The one-dimensional exponential model of [Li–H]⁺

Three electrons on a continuous line repel by w(r) = exp(−r/3), in atomic units. Fixed nuclei of charges 3 and 1 at x = −1 and 1 attract each with v(x) = −3 exp(−|x + 1|/3) − exp(−|x − 1|/3). E is the lowest doublet. Nuclear repulsion is not included.

Bounds, including those on v, orbital energies and Onsager's cost, are rounded outwards (lower ones down, upper ones up). Gaps and the percentage recovered come from the printed numbers.

Cutting the line at ±10 with Neumann conditions can only lower E, and v ≥ −0.175 outside. With one, two or three electrons out there, their repulsion dropped and the rest bounded as below, the energy is at least −4.897 − 0.175 = −5.072, −2.820 − 2 × 0.175 = −3.170 or −3 × 0.175 = −0.525. So a lower bound for |x| < 10 holds on the whole line, up to −5.072.

At the nuclei, v(−1) = −3 − exp(−2/3) = −3.513 and v(1) = −3 exp(−2/3) − 1 = −2.540. Inside the cuts, orbitals 1 to 5 have energies of at least −2.820, −2.065, −1.517, −1.089, −0.766. Dropping w gives E ≥ −2 × 2.820 − 2.065 = −7.705.

Onsager: w is positive definite, so the three electrons with countercharges 1.7 and 0.8 at −1 and 1 have energy ≥ 0, self-terms included. In place of their repulsion, v becomes −1.3 exp(−|x + 1|/3) − 0.2 exp(−|x − 1|/3), at a cost of ½(3 + 1.7² + 0.8²)w(0) + 1.36w(2) ≤ 3.964. The new levels inside the cuts give E ≥ −2 × 1.005 − 0.573 − 3.964 = −6.547, recovering 63% of w's effect (about 1.84).

A preliminary trial state gives E ≤ −5.86. Bazley's inequality w ≥ P[P(w + c)⁻¹P]⁻¹P − c holds for any projection P and shift c > 0. If P keeps the orbital products with energy under the cutoff −5.86 + 3c, all others stay at or above −5.86, and a finite matrix gives the bound. Projected singly, the pairs in the orbitals (1,1,2), even or odd under exchange, would trade means for harmonic means:
pair | number | ⟨w⟩ | 1/⟨1/(w + 0.2)⟩ − 0.2
(1,1) even | 1 | 0.761 | 0.731
(1,2) odd | 1.5 | 0.625 − 0.084 ≈ 0.541 | 0.512
(1,2) even | 0.5 | 0.625 + 0.084 ≈ 0.709 | 0.667
First order is about −7.705 + 0.761 + 1.5 × 0.541 + 0.5 × 0.709 ≈ −5.778. The cutoff −5.26 keeps 23 doublets and gives −5.874. The best trial state's main configurations in the first eight orbitals have these uncertified weights.
orbitals | energy | in that matrix's lowest state | in the best trial state
(1,1,2) | −2 × 2.820 − 2.065 = −7.705 | 0.9032 | 0.9002
(1,1,4) | −2 × 2.820 − 1.089 = −6.729 | 0.0469 | 0.0481
(1,2,3) | −2.820 − 2.065 − 1.517 = −6.402 | 0.0323 | 0.0334
(1,1,3) | −2 × 2.820 − 1.517 = −7.157 | 0.0159 | 0.0159
(1,2,2) | −2.820 − 2 × 2.065 = −6.950 | 0.0007 | 0.0006
(1,1,5) | −2 × 2.820 − 0.766 = −6.406 | 0.0003 | 0.0003
(2,2,4) | −2 × 2.065 − 1.089 = −5.219 | left out | 0.0002
all others | – | 0.0007 | 0.0013

Rayleigh–Ritz with walls at ±10 gives upper bounds, and gaps are relative to w's effect, 1.84.
c | cutoff | Neumann states | lower | upper | gap | time
0.2 | −5.26 | 23 | −5.8735 | −5.8640 | 0.52% | 30 ms
0.5 | −4.36 | 60 | −5.8686 | −5.8650 | 0.20% | 40 ms
1 | −2.86 | 211 | −5.8669 | −5.8656 | 0.071% | 60 ms
2 | 0.14 | 1020 | −5.86617 | −5.86583 | 0.018% | 0.45 s
At the fixed cutoff −2.86, c = 0.05 gives −5.86855, c = 0.5 gives −5.86732, c = 1 gives −5.86681 and c = 1.1 gives only the omitted states' −2.86 − 3 × 1.1 = −6.16. Altogether −5.86617 ≤ E ≤ −5.86583.

Moving the two nuclei gives:
distance | nuclear repulsion | that plus E
1 | 3w(1) = 2.1496 | [−4.03556, −4.03489]
1.5 | 3w(1.5) = 1.8196 | [−4.21302, −4.21240]
2 | 3w(2) = 1.540251 | [−4.32592, −4.32557]
2.5 | 3w(2.5) = 1.3038 | [−4.39717, −4.39662]
3.5 | 3w(3.5) = 0.9342 | [−4.4652, −4.4640]
The total falls at each step outwards.